Symmetry sectors of the t–J model on a graph of five sites and seven bonds

The bonds ⟨ij⟩ are 1–2, 1–3, 1–4, 2–5, 3–4, 3–5, 4–5. N electrons, at most one to a site, hop with amplitude −t and interact by Σ J(Sᵢ·Sⱼ − nᵢnⱼ/4). Enclose the lowest eigenvalue E₀, and find its symmetry, for
  N = 4; t = −1; J = 2

Bounds are rounded outwards (lower ones down, upper ones up).

Label an empty site 0, and order the creation operators by site, ↑ before ↓. A symmetry relabels them, and reordering gives a sign. Take Sᶻ = 0, which every multiplet has. Split the 30 states by their signs under the site swap (1 5)(3 4), the site swap (1 5) and ↑ ↔ ↓. In a sector, the amplitudes of a few configurations fix the rest, and each row below gives Hψ at one of them.

Sector (+ + +), on ↑↑↓0↓, ↑↓↑↓0, ↑0↑↓↓: [[−1, −1, 0], [−1, −5, 1], [0, 2, −4]]. Each diagonal entry, less the sizes of the rest of its row, gives the start of a Gershgorin disc: −2, −7, −6. So no level is below −7.

Sector (+ + −), on ↑↑↓0↓, ↑↓↑↓0: [[−1, 1], [1, −3]]. Gershgorin's discs start at −2, −4. So no level is below −4.

Sector (+ − +), on ↑↑↓↓0, ↑↑↓0↓, ↑↓↑↓0, ↑↓↓0↑, ↑0↑↓↓, ↑0↓↓↑: [[−2, 2, 2, 0, 0, 1], [1, −3, 1, 2, 0, 0], [1, 1, −1, 1, 1, 0], [0, 4, 2, −5, 0, 0], [0, 0, 2, 0, −2, 2], [2, 0, 0, 0, 4, −4]]. Its characteristic polynomial is x⁶ + 17x⁵ + 88x⁴ + 86x³ − 394x² − 792x − 212 = (x³ + x² − 6x − 2)(x³ + 16x² + 78x + 106). At x = −7.35 − u, x³ + 16x² + 78x + 106 is −(u³ + 6.05u² + 4.8675u + 0.00537…), which has no zero for u ≥ 0, and at x = −7.34 it has the other sign, about 0.043. At x = −3 − u, x³ + x² − 6x − 2 is −(u³ + 8u² + 15u + 2). So the lowest root lies between −7.35 and −7.34.

Sector (+ − −), on ↑↑↓↓0, ↑↑↓0↓, ↑↓↑↓0, ↑↓↓0↑, ↑0↓↓↑: [[−2, 2, −2, 0, 1], [1, −3, −1, 0, 0], [−1, −1, −3, 1, 0], [0, 0, 2, −5, 0], [2, 0, 0, 0, −4]]. Gershgorin's discs start at −7, −5, −6, −7, −6. So no level is below −7.

Sector (− + +), on ↑↑↓↓0, ↑↑↓0↓, ↑↓↑↓0: [[−2, 2, 2], [1, −3, −1], [1, −1, −1]]. Gershgorin's discs start at −6, −5, −3. So no level is below −6.

Sector (− + −), on ↑↑↓↓0, ↑↑↓0↓, ↑↓↑↓0, ↑0↑↓↓: [[−2, 2, −2, 0], [1, −3, 1, 0], [−1, 1, −3, 1], [0, 0, 2, −2]]. Gershgorin's discs start at −6, −5, −6, −4. So no level is below −6.

Sector (− − +), on ↑↑↓0↓, ↑↓↑↓0, ↑↓↓0↑: [[−1, 1, 2], [1, −5, −1], [4, −2, −3]]. Its polynomial is x³ + 9x² + 12x − 22 = (x − 1)(x² + 10x + 22). The lowest root is −5 − √3 ≈ −6.7321.

Sector (− − −), on ↑↑↓0↓, ↑↓↑↓0, ↑↓↓0↑, ↑0↑↓↓: [[−1, −1, 0, 0], [−1, −3, −1, 1], [0, −2, −3, 0], [0, 2, 0, −4]]. Gershgorin's discs start at −2, −6, −5, −6. So no level is below −6.

So −7.35 ≤ E₀ ≤ −7.34, in sector (+ − +). Every level of the other sectors is at least 0.34 higher. Under ↑ ↔ ↓, total spin S has the sign (−1)^(N/2 − S). The spin is even.